Beyond T2 with three-electron density matrices: FCS⁻ with C–F at 2.4 Å, (6e, 6o)

The model geometry is Cs, with these bond lengths in Å: C–F 1.40; C–S 1.68. Angle: S–C–F 110°. From there C–F is set to 2.4 Å, the pieces moving rigidly. H is the Coulomb Hamiltonian of 6 electrons in the 6 natural orbitals of a ¹A′ CASSCF/def2-SVP solution, with 13 inner orbitals (11 a′, 2 a″) kept full. This finite model is defined by its integrals in double precision, and its lower bounds say nothing about the continuum.

Orbitals (Cs labels; main atomic weights):
1 (a′): σ(C–S); S 3p 51%, C 2p 41%
2 (a′): σ(C–F); F 2p 81%, C 2p 16%
3 (a″): π(C–S); S 3p 69%, C 2p 31%
4 (a″): π*(C–S); C 2p 67%, S 3p 31%
5 (a′): σ*(C–F); C 2p 54%, F 2p 11%, non-valence 21%
6 (a′): σ*(C–S); S 3p 36%, C 2p 35%

The determinant Φ with occupations |222000⟩ lies at −534.4420 hartree. E is H's lowest singlet eigenvalue, in millihartree (mEh) from there, and −E will be called the correlation energy. How much of the gap that the two-electron conditions leave do the four three-electron conditions close, and which of them matter?

Energy bounds are rounded outwards (lower ones down, upper ones up). The gaps and percentages that follow come from the printed numbers.

⟨H⟩ is linear in the one- and two-electron density matrices (the moments), so its minimum under conditions that every state obeys is a lower bound, here certified in interval arithmetic. The minimizing moments are called the optimum. With annihilators a, occupations n = a†a and their total N, ⟨B†B⟩ ≥ 0 for any linear combination B of monomials aa (D), a†a† (Q) or a†a (G). For aaa (T1) or a†aa (T2), the three-electron terms cancel in ⟨B†B + BB†⟩ ≥ 0. The moments are spin-invariant, and obey the sum rules ⟨X(N − 6)⟩ = ⟨XS_z⟩ = 0 for X = 1 or a†a.

Full CI (95 ¹A′ functions) gives a state Ψ with the leading weights |222000⟩ 0.926, |220200⟩ 0.025, |202020⟩ 0.018, |121101⟩ 0.013, |022002⟩ 0.0050, |202011⟩ 0.0023. Ψ proves E ≤ −85.1630 and is numerically exact, so a lower bound's gap to that is its own slack. With two-electron moments alone:
conditions | E ≥ | gap | gap over −E | seconds
DQG | −88.04 | 2.877 | 3.4% | 0.1
DQG+T1 | −86.456 | 1.293 | 1.5% | 0.2
DQG+T1+T2 | −85.399 | 0.236 | 0.28% | 0.9

T1 and T2 each ask only that a sum of two squares be positive. With three-electron moments as further unknowns, each square can be held positive alone: ⟨B†B⟩ ≥ 0 for B of type aaa (D3) and a†a†a† (Q3), which add up to T1, and a†aa (E3) and a†a†a (F3), which add up to T2. The sum rules, now also with X = a†a†aa, tie the 20 electron triples to the 15 pairs. The unknowns grow from 204 to 1,579, and the new conditions are matrices of these sizes, by spatial symmetry.
operators | a′ | a″
D3, Q3, spin 1/2 | 36 | 34
D3, Q3, spin 3/2 | 8 | 12
E3, F3, spin 1/2 | 112 | 104
E3, F3, spin 3/2 | 44 | 46

Each line below adds some of them to DQG+T1+T2. An eigenvalue is the least value of a condition's mean square over B with coefficients of norm 1, and the last column has those below −10⁻⁵ of the conditions left out, at the optimum found. That optimum is uncertified. Its three-electron moments do not enter ⟨H⟩ and need not be unique, so one violated inequality can sometimes be mended at no cost, even where the whole condition cannot.
added | E ≥ | gap over −E | share of the DQG+T1+T2 gap closed | seconds | eigenvalues
D3 and Q3 | −85.399 | 0.28% | 0% | 5.9 | E3 −0.0025, F3 −0.0028
E3 | −85.1692 | 0.0073% | 97% | 6.5 | Q3 −0.00009, F3 −0.00013
F3 | −85.1719 | 0.010% | 96% | 6.3 | D3 −0.00018, E3 −0.00028
E3 and F3 | −85.1652 | 0.0026% | 99.1% | 6.6 | –
all four | −85.1651 | 0.0025% | 99.1% | 7.0 | –

With D3 and Q3, the optimum violates F3, for example on orbitals 1 [σ(C–S)], 2 [σ(C–F)] and 3 [π(C–S)]. Take B₁ = a†₁↑a†₃↑a₂↓ and B₂ = a†₂↑a†₃↑a₂↓.
rounded mean of | Ψ | optimum
B₁†B₁ = (1−n₁↑)n₂↓(1−n₃↑) = n₂↓ − n₁↑n₂↓ − n₂↓n₃↑ + n₁↑n₂↓n₃↑ | 0.00354 | 0.00355
B₂†B₂ = (1−n₂↑)n₂↓(1−n₃↑) | 0.00023 | 0.00008
B₁†B₂ = −n₂↓(1−n₃↑)a†₂↑a₁↑ | −0.00069 | −0.00079
In the last column the cross term's size exceeds the Cauchy–Schwarz limit √(0.00355×0.00008) = 0.00053. For B = B₁ + 4B₂, ⟨B†B⟩ = 0.00355 + 16×0.00008 − 8×0.00079 = −0.00149, against 0.00170 in Ψ. T2 lets this pass, because the optimum's ⟨BB†⟩ is about 0.019, which makes up for it. Imposing this 2×2 block alone gains next to nothing.

The optima can be compared with Ψ. In this selection, n with no arrow counts both spins, and S is an orbital's spin.
rounded mean of | Ψ | all four | DQG+T1+T2 | DQG
n₁ | 1.967 | 1.967 | 1.966 | 1.964
n₂ | 1.953 | 1.953 | 1.953 | 1.950
n₃ | 1.928 | 1.928 | 1.928 | 1.921
n₄ | 0.072 | 0.072 | 0.072 | 0.081
n₅ | 0.048 | 0.048 | 0.048 | 0.050
n₆ | 0.032 | 0.032 | 0.033 | 0.034
a†₄↑a†₄↓a₃↓a₃↑ | −0.158 | −0.158 | −0.158 | −0.164
a†₅↑a†₅↓a₂↓a₂↑ | −0.137 | −0.137 | −0.137 | −0.140
a†₆↑a†₆↓a₁↓a₁↑ | −0.073 | −0.073 | −0.075 | −0.084
S₃·S₄ | −0.012 | −0.012 | −0.011 | −0.010
S₁·S₆ | −0.010 | −0.010 | −0.010 | −0.011

So −85.1651 ≤ E ≤ −85.1630. The three-electron conditions divide the gap by about 0.236/0.0021 = 112, for 7.8 times the run time.